N-representability conditions beyond T1 and T2: 6 electrons in 6 orbitals of vinyl chloride with its C1–C2 bond stretched to 2.65 Å

Vinyl chloride (C₂H₃Cl, SMILES C=CCl, with its heavy atoms numbered from the left), with its C1–C2 bond stretched from 1.32 to 2.65 Å. It lies in the xy plane. Bond lengths in Å: C2–H6 1.08. We keep 6 electrons in 6 atom-centred combinations of RHF/6-31G* orbitals, and freeze the other 26. They are 1 = sp(C2→H6), 2 = s(H6), 3 = sp(C2), 4 = pz(C1), 5 = pz(C2), 6 = p(C1).

H = Σ h_pq E_pq + ½ Σ (pq|rs)(E_pq E_rs − δ_qr E_ps), where E_pq = a_p†a_q + b_p†b_q, and a and b annihilate up and down electrons. Our bounds are for this finite model, defined by these rounded integrals, with h_pq = h_qp, (pq|rs) = (qp|rs) = (rs|pq) and all others zero. All energies are in millihartree.
h11 = −2507, h22 = −1907, h33 = −2469, h44 = −1609, h55 = −2201, h66 = −1781, h12 = −433, h13 = −138, h16 = −7, h23 = −89, h26 = 14, h36 = 70, h45 = 5
(11|11) = 827, (11|22) = 508, (11|33) = 546, (11|44) = 181, (11|55) = 590, (11|66) = 210, (22|22) = 814, (22|33) = 335, (22|44) = 150, (22|55) = 365, (22|66) = 167, (33|33) = 674, (33|44) = 229, (33|55) = 535, (33|66) = 277, (44|44) = 539, (44|55) = 186, (44|66) = 520, (55|55) = 569, (55|66) = 215, (66|66) = 645
(12|12) = 15, (13|13) = 39, (15|15) = 64, (16|16) = 1, (23|23) = 12, (25|25) = 4, (34|34) = 1, (35|35) = 73, (36|36) = 5, (45|45) = 1, (46|46) = 33
(11|12) = 14, (11|13) = 32, (11|16) = −9, (11|23) = −2, (11|26) = 2, (11|36) = 9, (11|45) = −10, (22|12) = 30, (22|13) = 24, (22|16) = −5, (22|23) = −49, (22|26) = 5, (22|36) = 2, (22|45) = −4, (33|12) = −20, (33|13) = −2, (33|16) = 1, (33|23) = 34, (33|36) = 3, (33|45) = −5, (44|12) = −3, (44|13) = −3, (44|16) = 1, (44|23) = 9, (44|26) = 1, (44|36) = 13, (44|45) = −2, (55|12) = −7, (55|13) = 15, (55|16) = −5, (55|23) = 13, (55|26) = 1, (55|36) = 5, (55|45) = −9, (66|12) = −4, (66|13) = −5, (66|16) = 2, (66|23) = 12, (66|26) = 2, (66|36) = 13, (66|45) = −2
(12|13) = 5, (12|23) = −6, (13|16) = 2, (13|23) = −10, (13|36) = 1, (14|15) = −2, (14|35) = −2, (15|25) = 3, (15|35) = 37, (15|46) = −1, (15|56) = −1, (16|23) = 1, (16|36) = −1, (25|35) = 5, (25|46) = −1, (34|35) = 1, (35|46) = −5, (36|45) = −1, (46|56) = 1

We want a narrow window on the energy E of the lowest singlet. What should we reach for if even the three-index conditions T1 and T2 aren't enough? The variational 2-RDM (two-electron reduced density matrix) lower bound, or bootstrap, is a semidefinite program. Its unknowns are the one- and two-body moments (expectation values), and it minimizes ⟨H⟩ under conditions that the true state meets. The moments that it finds, the minimizer, need not be those of any state. They can be taken real, and averaged over spin rotations and the changes of orbitals' signs that leave H unchanged. We start with the sum rules ⟨N⟩ = 6, ⟨E_pq N⟩ = 6⟨E_pq⟩ and ⟨S²⟩ = 0, and with ⟨O†O⟩ ≥ 0 for every O that removes two electrons (the P condition), adds two (Q) or moves one (G). Once we have added the three-index conditions, we set a target for the gap. At each step we try several further conditions, and keep the cheapest that meets the target, or else the cheapest that gains at least half as much as the best.

For orbital 1, say, n1 = E11, q1 = n1 − 1, S1 is its spin, and s1 projects on single occupation. A configuration lists the number of electrons in each orbital. The upper bound comes from a trial state, here the lowest singlet eigenvector, at −8471.611. Its main configurations, with their weights rounded down, are 111111 42.7%, 201111 20.2%, 021111 11.0%, 112110 7.0%, 202110 2.8%, 012111 2.3%. Numbers are computed in floating point unless they are called proved. Proved bounds are rounded outwards. Unproved energies and gains can be off by 1 in their last digit, as we round them so that they add up. Working uses the printed numbers, an expectation value given without working uses the unrounded moments, and a 0 may be a small number rounded.

P, Q and G give −8484.758, which leaves a gap of 13.147. We show a few of the moments, rounded, in units of 10⁻³. We mostly pick ones that differ a lot from the trial state's, or that a test below depends on.
moment | meaning | trial state | minimizer
q5 | excess electrons in pz(C2) | −36 | −92
s3 | sp(C2) singly occupied | 762 | 712
q4q5 | excess electrons in pz(C1) times excess electrons in pz(C2) | −50 | −104
S3·S4 | spin correlation of sp(C2) and pz(C1) | −247 | −185
S3·S6 | spin correlation of sp(C2) and p(C1) | −483 | −497
S5·S6 | spin correlation of pz(C2) and p(C1) | −257 | −193
E51E53 | electrons from sp(C2→H6) to pz(C2) and from sp(C2) to pz(C2) | −1 | −21
Against the trial state, the minimizer changes the terms of H that move no electrons by −9.35. Among the others, it saves most on moving two electrons from sp(C2→H6) and sp(C2) to pz(C2) (−1.46), then an electron from pz(C1) to pz(C2) (−1.45), then a pair from sp(C2) to pz(C2) (−1.34).

Erdahl's T1 condition is ⟨O†O + OO†⟩ ≥ 0 for any sum O of products of three annihilators. The three-body terms cancel. T2 is like T1, but for products of a creator followed by two annihilators. The negative eigenvalues of the whole T1 matrix, over spin orbitals, add up to −567 in those units, with most weight on products of the orbitals 446 (9%), 356 (8%), 355 (7%) and 346 (7%). Those of T2 add up to −2644, led by 4†35 (6%), 5†46 (6%), 4†36 (4%) and 5†36 (3%).

To find the numbered tests, we scan thousands of simple inequalities at the minimizer, and pick a few that it breaks, favouring short ones with a large estimated gain.

(1) W = 3 S3·S6 − 5 S3·S5 vanishes unless sp(C2) has an unpaired electron. If only orbital 6 has one too, W ≥ −9/4, and if only 5 has, W ≥ −5/4. If both have, W is −½ in the quartet and −3 or 4 in the doublets. So W ≥ −3 s3.
⟨3 s3 + 3 S3·S6 − 5 S3·S5⟩ = 3(712) + 3(−497) − 5(147) = −90, which is impossible. The trial state gives 28.9.

(2) X = −q4 − q5, or 2 less the electrons in pz(C1) and pz(C2), takes integer values, so X² ≥ X.
⟨X⟩ = ⟨−q4 − q5⟩ = −67 − (−92) = 25
⟨X²⟩ = ⟨2 − s4 − s5 + 2 q4q5⟩ = 2000 − 899 − 889 + 2(−104) = 4
⟨½X(X − 1)⟩ = ½(4) − ½(25) = −10.5, which is impossible. The trial state gives 3.

T2′ extends T2 by letting each of its two squares add its own single annihilators, on any of the same orbitals, to O.
Adding all of T1, which costs 2695, leaves 2.656. Adding all of T2′ as well, which costs 30201, leaves 0.897.

Step 1. Together they give −8472.508, which leaves a gap of 0.897. We set a target of 0.04. The unit is now 10⁻⁴.
moment | meaning | trial state | minimizer
s4 | pz(C1) singly occupied | 9460 | 9413
s5 | pz(C2) singly occupied | 9460 | 9411
S5·S6 | spin correlation of pz(C2) and p(C1) | −2573 | −2539
E31 | an electron from sp(C2→H6) to sp(C2) | 1263 | 1265
E54 | an electron from pz(C1) to pz(C2) | 3277 | 3478
Against the trial state, the minimizer changes the terms of H that move no electrons by −0.20. Among the others, it saves most on moving an electron from pz(C1) to pz(C2) (−0.94).

We can ask that a few orbitals have a positive reduced density matrix, with only the electron numbers and spins that the other orbitals can complete. Its higher moments are new unknowns, shared with any other condition on those orbitals. Three-positivity is ⟨O†O⟩ ≥ 0 for every O with terms of degree one and three, with the three-body moments as new unknowns.
A condition's cost is its number of Lagrange multipliers: one for an equation or inequality, and r(r + 1)/2 for each spin block with r rows, which makes 2034 for P, Q and G. Its least eigenvalue is that of its matrix at the current minimizer, in the moments' units, with a row for each distinct product of operators. Its gain is the rise in the bound when we add it and solve again. A density matrix has a row for each allowed state. Higher moments are chosen to make the least eigenvalue as large as possible, even where kept conditions share them.
To search for good orbitals for a type and size of condition, we find its least eigenvalue on up to 20 sets, and try those where it is lowest.
condition | cost | least eigenvalue | gain
density matrix of {4,5,6} | 105 | −0.81 | 0.201
density matrix of {1,4,5,6} | 860 | −0.34 | 0.249
density matrix of {2,4,5,6} | 860 | −0.34 | 0.240
density matrix of {3,4,5,6} | 860 | −0.59 | 0.384
density matrices of all triples | 2100 | −0.82 | 0.250
three-positivity on {3,4,5,6} | 5732 | −12 | 0.290
three-positivity on {1,3,4,5,6} | 21330 | −17 | 0.579
three-positivity on {2,3,4,5,6} | 21330 | −16 | 0.554
We keep the density matrix of {3,4,5,6}, and the gap falls to 0.513.

Step 2.
moment | meaning | trial state | minimizer
s4 | pz(C1) singly occupied | 9460 | 9434
s5 | pz(C2) singly occupied | 9460 | 9431
S5·S6 | spin correlation of pz(C2) and p(C1) | −2573 | −2555
E32 | an electron from s(H6) to sp(C2) | 1534 | 1546
E54 | an electron from pz(C1) to pz(C2) | 3277 | 3344

The Brillouin conditions are ⟨[H, E_pq]⟩ = 0, which holds in any eigenstate.
condition | cost | least eigenvalue | gain
Brillouin conditions | 15 | – | 0.003
density matrix of {1,2,3} | 105 | 0 | 0.000
density matrix of {1,3,4,6} | 860 | −0.11 | 0.256
density matrix of {1,3,5,6} | 860 | −0.10 | 0.219
density matrix of {2,3,4,6} | 860 | −0.08 | 0.224
three-positivity on {1,2,3,6} | 5732 | −0.46 | 0.018
three-positivity on {1,2,3,5,6} | 21330 | −2.4 | 0.290
three-positivity on {1,3,4,5,6} | 21330 | −2.9 | 0.220
We keep the density matrix of {1,3,4,6}, and the gap falls to 0.257.

Step 3.
moment | meaning | trial state | minimizer
q5 | excess electrons in pz(C2) | −358 | −371
s4 | pz(C1) singly occupied | 9460 | 9442
s5 | pz(C2) singly occupied | 9460 | 9438
E32 | an electron from s(H6) to sp(C2) | 1534 | 1532
E54 | an electron from pz(C1) to pz(C2) | 3277 | 3326

condition | cost | least eigenvalue | gain
density matrix of {1,2,3} | 105 | 0 | 0.003
density matrix of {1,2,3,5} | 860 | −0.02 | 0.052
density matrix of {1,2,3,6} | 860 | −0.04 | 0.109
density matrix of {2,3,5,6} | 860 | −0.01 | 0.022
three-positivity on {1,2,3,6} | 5732 | −0.27 | 0.058
three-positivity on {1,2,3,4,6} | 21330 | −0.92 | 0.120
three-positivity on {1,2,3,5,6} | 21330 | −1.5 | 0.147
The last addition has raised the gain of the density matrix of {1,2,3} from 0.000 to 0.003. We keep the density matrix of {1,2,3,6}, and the gap falls to 0.148.

Step 4. The unit is now 10⁻⁵.
moment | meaning | trial state | minimizer
q5 | excess electrons in pz(C2) | −3582 | −3653
s4 | pz(C1) singly occupied | 94605 | 94507
s5 | pz(C2) singly occupied | 94605 | 94497
E31 | an electron from sp(C2→H6) to sp(C2) | 12629 | 12636
E54 | an electron from pz(C1) to pz(C2) | 32773 | 33077
Against the trial state, the minimizer changes the terms of H that move no electrons by −0.078. Among the others, it saves most on moving an electron from pz(C1) to pz(C2) (−0.148), then an electron from sp(C2→H6) to sp(C2) (−0.059).

condition | cost | least eigenvalue | gain
density matrix of {1,2,5} | 105 | 0.31 | 0.002
density matrix of {1,2,3,5} | 860 | −0.07 | 0.037
density matrix of {2,3,5,6} | 860 | −0.15 | 0.032
density matrix of {2,4,5,6} | 860 | −0.08 | 0.031
three-positivity on {1,2,3,5} | 5732 | 0.03 | 0.008
three-positivity on {1,2,3,4,6} | 21330 | −3.1 | 0.034
three-positivity on {1,2,3,5,6} | 21330 | −6.6 | 0.058
The last addition has raised the gain of the density matrix of {2,3,5,6} from 0.022 to 0.032. We keep the density matrix of {1,2,3,5}, and the gap falls to 0.111.

We stop here, at our limit of four steps.

These four additions cost 3440, and fall short of the target. Leaving out each addition in turn would lose 0.471, 0.255, 0.094 and 0.037. With our additions but without T2′, the gap would be 0.254.

For the conditions that we kept, the Lagrange multipliers write H as a constant plus terms with nonnegative expectation values (a sum-of-squares certificate, too long to print). Rounding them and the trial state, checking in exact arithmetic and rounding the result outwards proves −8471.723 ≤ E ≤ −8471.611.
Evaluating the certificate in the trial state shows where the remaining gap is, rounded so as to add up: 0.002 in Q, 0.010 in G, 0.050 in all of T2′, 0.030 in the density matrix of {3,4,5,6}, 0.006 in the density matrix of {1,3,4,6}, 0.005 in the density matrix of {1,2,3,6} and 0.008 in the density matrix of {1,2,3,5}. The other conditions have under 0.001 each.